Spin conditions in density-matrix bounds: PCN with C–N at 2.4 Å, (8e, 8o)

The model geometry, chosen for the triplet, is linear, with these bond lengths in Å: C–N 1.18; C–P 1.72. From there C–N is set to 2.4 Å, the pieces moving rigidly. H is the Coulomb Hamiltonian of 8 electrons in the 8 natural orbitals of a CASSCF/cc-pVDZ solution, averaged equally over ³A₂ and ¹A₂, with 10 inner orbitals (8 a₁, 1 b₁, 1 b₂) kept full. This finite model is defined by its integrals in double precision, and its lower bounds say nothing about the continuum.

Orbitals (C2v labels; main atomic weights):
1 (b₁), 2 (b₂): π(C–P); P 3p 52%, C 2p 47%
3 (a₁): σ(C–N); N 2p 48%, C 2p 33%
4 (b₁), 5 (b₂): N 2pπ
6 (a₁): σ*(C–N); N 2p 51%, C 2p 27%
7 (b₁), 8 (b₂): π*(C–P); C 2p 52%, P 3p 46%

The determinant Φ with occupations |22211000⟩ and unpaired spins up lies at −432.6934 hartree. E is H's lowest triplet eigenvalue, in millihartree (mEh) from there, and −E will be called the correlation energy. How much does each way of imposing the spin tighten the lower bound, and can the bounds order the triplet and the singlet of this H?

Energy bounds are rounded outwards (lower ones down, upper ones up). The gaps and percentages that follow come from the printed numbers.

⟨H⟩ is linear in the one- and two-electron density matrices (the moments), so its minimum under conditions that every state obeys is a lower bound, here certified in interval arithmetic. The minimizing moments are called the optimum. With annihilators a, occupations n = a†a and their total N, ⟨B†B⟩ ≥ 0 for any linear combination B of monomials aa (D), a†a† (Q) or a†a (G). For aaa (T1) or a†aa (T2), the three-electron terms cancel in ⟨B†B + BB†⟩ ≥ 0. T2′ is ⟨B†B + CC†⟩ ≥ 0, where C is of type a†aa and B adds single annihilators to it.

Full CI (604 ³A₂ functions) gives a state Ψ with the leading weights |22211000⟩ 0.539, |22111100⟩ 0.127, |22011200⟩ 0.123, |02211020⟩ 0.028, |20211002⟩ 0.028, |11211011⟩ 0.024 and occupations 1.817, 1.817, 1.492, 0.998, 0.998, 0.509, 0.185, 0.185. With such a weight, Φ may lie well above the Hartree–Fock determinant, which would make relative gaps look smaller. Ψ proves E ≤ −223.09 and is numerically exact, so a lower bound's gap to that is its own slack. The lowest singlet (¹A₂, led by |12211010⟩ 0.251, |21211001⟩ 0.251) is at most −152.08, the lowest quintet (⁵A₂, led by |22111100⟩ 0.726, |02111120⟩ 0.042) is at most −191.3 and the lowest septet (⁷A₂, led by |21111101⟩ 0.425, |12111110⟩ 0.425) is at most −119.5.

With only ⟨X(N − 8)⟩ = 0, for X = 1 or a†a, every spin is admitted. ⟨X(S_z − 1)⟩ = 0 admits every S ≥ 1. ⟨S²⟩ = 2 on spin-averaged moments admits mixtures, such as 2/3 singlet and 1/3 quintet (2/3×0 + 1/3×6 = 2). Those trial states give 2/3×(−152.08) + 1/3×(−191.3) ≈ −165.2, which is above E, so this mixture does no harm. One can also fix ⟨S²⟩ together with any S_z of the triplet. In the top component, S_z = 1, which is Ψ's and has 5 ↑ and 3 ↓ electrons, ⟨S₋S₊⟩ = 2 − 1×2 = 0, so ⟨XS₊⟩ = 0 as well.

Lower bounds on E, with gaps over the correlation energy (– was not run):
imposed | moments | DQG | DQG+T1 | DQG+T1+T2′ | seconds | ⟨S²⟩ at DQG
no spin | 337 | −251.1 (13%) | −234.88 (5.3%) | −226.26 (1.4%) | 0.08/0.2/1.2 | 1.64
S², averaged | 337 | −250.9 (12%) | −233.60 (4.7%) | −226.26 (1.4%) | 0.08/0.2/1.2 | 2.00
S_z = 1 alone | 840 | −242.29 (8.6%) | −229.87 (3.0%) | – | 0.4/0.8 | 2.22
S², S_z = 0 | 840 | −250.6 (12%) | −232.15 (4.1%) | – | 0.4/0.8 | 2.00
S², S_z = 1, S₊ | 840 | −241.33 (8.2%) | −229.61 (2.9%) | −225.25 (0.97%) | 0.4/0.8/6.2 | 2.00

The top component closes 34% of the averaged DQG gap.

With S_z = 1 alone, the DQG optimum breaks ⟨XS₊⟩ = 0 for X = a†₅↓a₅↑.
term of XS₊ | Ψ | that optimum
a†₁↑a†₅↓a₅↑a₁↓ | −0.004 | −0.012
a†₂↑a†₅↓a₅↑a₂↓ | −0.004 | −0.007
a†₃↑a†₅↓a₅↑a₃↓ | −0.034 | −0.019
a†₄↑a†₅↓a₅↑a₄↓ | 0.042 | 0.074
n₅↓ − n₅↑n₅↓ | 0.043 | 0.076
a†₅↓a†₆↑a₆↓a₅↑ | −0.033 | −0.014
a†₅↓a†₇↑a₇↓a₅↑ | −0.005 | −0.003
a†₅↓a†₈↑a₈↓a₅↑ | −0.005 | −0.001
sum | 0.000 | 0.094

Even in the top component, the DQG optimum violates T1, for example on orbitals 1 [π(C–P)] and 7 [π*(C–P)]. For B = a₇↓a₁↓a₁↑ (braces are anticommutators), {B†, B} = n₁↑n₁↓n₇↓ + (1−n₁↑)(1−n₁↓)(1−n₇↓) = 1 − n₁↑ − n₁↓ − n₇↓ + n₁↑n₁↓ + n₁↑n₇↓ + n₁↓n₇↓ has the mean 0.002 in Ψ, but −0.016 in that optimum. Alone, this inequality gives E ≥ −241.08, closing 1.4% of the gap.

There too, the DQG optimum violates T2, for example on orbitals 1, 2 [π(C–P)] and 7, 8 [π*(C–P)]. Take B₁ = a†₁↑a₂↓a₂↑ and B₂ = a†₇↓a₈↓a₂↓.
rounded mean of | Ψ | DQG
{B₁†, B₁} = (1−n₁↑)n₂↑n₂↓ + n₁↑(1−n₂↑)(1−n₂↓) = n₁↑ − n₁↑n₂↑ − n₁↑n₂↓ + n₂↑n₂↓ | 0.106 | 0.146
{B₂†, B₂} = n₂↓(1−n₇↓)n₈↓ + (1−n₂↓)n₇↓(1−n₈↓) | 0.025 | 0.001
{B₁†, B₂} = −[n₂↓ + (1−n₂↓)]a†₂↑a†₇↓a₈↓a₁↑ = −a†₂↑a†₇↓a₈↓a₁↑ | 0.043 | 0.046
In the last column the cross term's size exceeds the Cauchy–Schwarz limit √(0.146×0.001) = 0.012. For B = B₁ − 3B₂, ⟨B†B + BB†⟩ = 0.146 + 9×0.001 − 6×0.046 = −0.121, against 0.073 in Ψ. Alone, this 2×2 block gives E ≥ −241.28, closing 0.3% of the gap.

With averaged moments, the DQG optimum violates T1, for example on orbitals 3 [σ(C–N)] and 6 [σ*(C–N)]. For B = a₆↓a₆↑a₃↑, {B†, B} = n₃↑n₆↑n₆↓ + (1−n₃↑)(1−n₆↑)(1−n₆↓) = 1 − n₃↑ − n₆↑ − n₆↓ + n₃↑n₆↑ + n₃↑n₆↓ + n₆↑n₆↓ has the rounded mean 0.000 in the averaged Ψ, but −0.030 in that optimum.

The singlet is bounded with averaged moments and ⟨S²⟩ = 0. With the top component's bounds and the two trial energies, that encloses its height above the triplet.
conditions | singlet ≥ | at least | at most
DQG | −204.8 | −204.8 − (−223.09) = 18.29 | −152.08 − (−241.33) = 89.25
DQG+T1 | −176.8 | −176.8 − (−223.09) = 46.29 | −152.08 − (−229.61) = 77.53
DQG+T1+T2′ | −170.50 | −170.50 − (−223.09) = 52.59 | −152.08 − (−225.25) = 73.17
DQG proves that the triplet is the lower of the two in these orbitals, and the last rung pins the splitting to a width of 20.58, or 29% of the trial energies' difference.